Relaxation rate of a facilitated spin chain with a softened constraint

In equilibrium the sites of an infinite chain independently hold 0 or 1, with probabilities 1/3 and 2/3. Site i is redrawn at rate 1 if all of {i − 1, i + 1, i + 2} are 1, and at rate 1/10 otherwise. Bound the generator's gap Δ.

All bounds are rounded outwards (lower ones down, upper ones up). The percentage width comes from the printed bounds, as does the percentage after “at least”, which is rounded down.

Minus the generator is H = Σhᵢ, where hᵢ = g(1 − average over site i), and the rate g depends on the context, which is written with a dot for that site. Comparison with independent sites gives Δ ≥ 1/10.

On 2 free sites (in parentheses) between fixed ones, the nonzero blocks of H are
0(00,01,10,11)00 (and 4 more with this spectrum): [[4,−2,−2,0], [−1,3,0,−2], [−1,0,3,−2], [0,−1,−1,2]]/30, eigenvalues 0, 1/10 (×2), 1/5
0(00,01,10,11)11 (and 1 more with this spectrum): [[4,−2,−2,0], [−1,3,0,−2], [−1,0,21,−20], [0,−1,−10,11]]/30, characteristic polynomial x(10x − 1)(100x² − 120x + 17), eigenvalues 0, 1/10, (6 − √19)/10, (6 + √19)/10
1(00,01,10,11)11: [[4,−2,−2,0], [−1,21,0,−20], [−1,0,21,−20], [0,−10,−10,20]]/30, characteristic polynomial x(10x − 7)(10x² − 15x + 2), eigenvalues 0, (15 − √145)/20, 7/10, (15 + √145)/20

On 3 free sites, the slowest blocks of H are
0(000,001,010,011,100,101,110,111)00 (and 1 more with this spectrum): [[6,−2,−2,0,−2,0,0,0], [−1,5,0,−2,0,−2,0,0], [−1,0,5,−2,0,0,−2,0], [0,−1,−1,4,0,0,0,−2], [−1,0,0,0,5,−2,−2,0], [0,−1,0,0,−1,4,0,−2], [0,0,−1,0,−1,0,4,−2], [0,0,0,−1,0,−1,−1,3]]/30, eigenvalues 0, 1/10 (×3), 1/5 (×3), 3/10
0(000,001,010,011,100,101,110,111)10 (and 2 more with this spectrum): [[6,−2,−2,0,−2,0,0,0], [−1,5,0,−2,0,−2,0,0], [−1,0,5,−2,0,0,−2,0], [0,−1,−1,4,0,0,0,−2], [−1,0,0,0,5,−2,−2,0], [0,−1,0,0,−1,22,0,−20], [0,0,−1,0,−1,0,4,−2], [0,0,0,−1,0,−10,−1,12]]/30, characteristic polynomial x(10x − 1)²(5x − 1)²(250x³ − 375x² + 125x − 11), eigenvalues 0, 1/10 (×2), 0.145, 1/5 (×2), 0.283, …

A short certificate, checked exactly, is M = 0.15{h₁,h₂} + 0.3{h₂,h₃} + 0.55{h₃,h₄} + 0.6{h₁,h₃} + 0.4{h₂,h₄} + {h₁,h₄} + ΣᵢΣ_P aᵢ(P) g(P) Pᵢ ≥ 0, where h = Σg(P) P, with one projector P for each context:
context | g | a₁, a₂, a₃, a₄ | g − Σa
0·00, 0·01, 0·10, 1·00, 1·01 | 1/10 | 0, 0, 0, 0.01 | 0.09
0·11 | 1/10 | 0.02, 0, 0, −0.01 | 0.09
1·10 | 1/10 | 0, −0.05, 0.05, 0.01 | 0.09
1·11 | 1 | 0.25, 0.25, 0.25, 0.16 | 0.09
The anticommutators have total weight 1 at each distance up to 3, as in H², and farther terms commute and have products ≥ 0. So the translates of M add up to at most H² − 0.09H, and Δ ≥ 0.09.

Upper bounds. A test function Σₓe^(ikx)uₓ gives Δ ≤ f/S, its Dirichlet form over its variance, per site. Below, [w] is 1 where the string w occurs and 0 elsewhere. For u = [00] at k = 0, f sums probability × rate × |change|² over one direction of each move that contributes: 0(1→0)0 2/27 × 1/30 × 4; 0(1→0)1 4/27 × 1/30 × 1; 1(1→0)0 4/27 × 1/30 × 1. S is the Fourier sum of the covariances at all distances, and both come from unrounded values. The best few distinct bounds from each length of string, with k the best multiple of π/2 or π/3 for each u:
u | mean | covariance at distance 0, 1, … | k | S | f | Δ ≤
[0] | 1/3 | 2/9 | 0 | 2/9 | 11/135 | 11/30
[00] | 1/9 | 8/81, 2/81 | 0 | 4/27 | 8/405 | 2/15
[11] | 4/9 | 20/81, 8/81 | π | 4/81 | 4/405 | 1/5
[000] | 1/27 | 26/729, 8/729, 2/729 | 0 | 46/729 | 41/3645 | 41/230
[001] | 2/27 | 50/729, −4/729, −4/729 | π/3 | 50/729 | 41/3645 | 41/250
[1100] | 4/81 | 308/6561, −16/6561, −16/6561, −16/6561 | π/3 | 340/6561 | 304/32805 | 76/425
[11001] | 8/243 | 0.0318, −64/59049, −64/59049, −64/59049, … | π/2 | 2072/59049 | 460/59049 | 115/518
[110100] | 8/729 | 0.0109, −64/531441, −64/531441, −64/531441, … | 2π/3 | 5896/531441 | 8492/2657205 | 193/670
Optimizing u on 2, 3, 7, 9 sites (2, 4, 64, 256 parameters, 0.4 s) gives Δ ≤ 0.1307, 0.1286, 0.127011, 0.126999 at k = 0.

Lower bounds. Let εₘ be the least nonzero level of m consecutive terms with the worst fixed boundary. Terms more than 2 apart commute, so their products are ≥ 0, and ‖h‖ ≤ 1. Squaring the block and adding its translates, as Knabe did, then gives Δ ≥ (mεₘ − 2²)/(m − 2), which no length below makes positive. More flexibly, a semidefinite program makes Σᵢⱼhᵢhⱼ/(m − |i − j|) − γΣhᵢ/m + Y⊗1 − 1⊗Y ≥ 0 on the block, where Y acts on the excited states of m − 1 terms, within each class of strings that they connect. Over all translates Y cancels and only distant products are missing, so H² ≥ γH and Δ ≥ γ.
m | largest matrix | εₘ ≥ | that boundary | unknowns in Y | γ | seconds
3 | 8 | 1/10 | 0…00 | 48 | 0.0882 | 0.04
4 | 16 | 1/10 | 0…00 | 224 | 0.1245 | 0.05
5 | 32 | 1/10 | 0…00 | 960 | 0.12679 | 0.6
6 | 64 | 1/10 | 0…00 | 3968 | 0.126926 | 12
7 | 128 | 0.099999 | 0…00 | – | not run | 0.04
8 | 256 | 0.099999 | 0…00 | – | not run | 0.2

What mattered at m = 5. Each version of that inequality is limited by a worst block state (uncertified), whose products at distance 0, 1, … add up to about the best γ, in units of its energy. With Y = 0 it has 28.6, ≈0, ≈0, 28.6, 42.8% of its energy on successive terms (averaged over degenerate states), whereas Y forces equal shares.
version | % of its energy in the leading contexts | products by distance | γ
Y = 0 | 1·10: 22, 0·10: 17, 1·00: 16, 0·11: 13, the rest: 32 | 0.1000, ≈0, ≈0, ≈0, ≈0 | 0.0999
no products beyond distance 2 | 0·01: 21, 1·01: 19, 0·11: 17, 1·00: 11, the rest: 32 | 0.150, 0.001, −0.029 | 0.1222
full | 0·01: 26, 1·01: 21, 0·11: 18, 0·10: 11, the rest: 24 | 0.124, 0.011, −0.009, 0.001, 0.001 | 0.12679

So 0.126926 ≤ Δ ≤ 0.126999, a width of 0.057% of the upper bound. The level ε₈ ≤ 0.100001, with 28.6, ≈0, ≈0, ≈0, ≈0, ≈0, 28.6, 42.8% of its energy on successive terms (averaged over its degenerate states), lies at least 21% below Δ: the ends put it inside the bulk gap.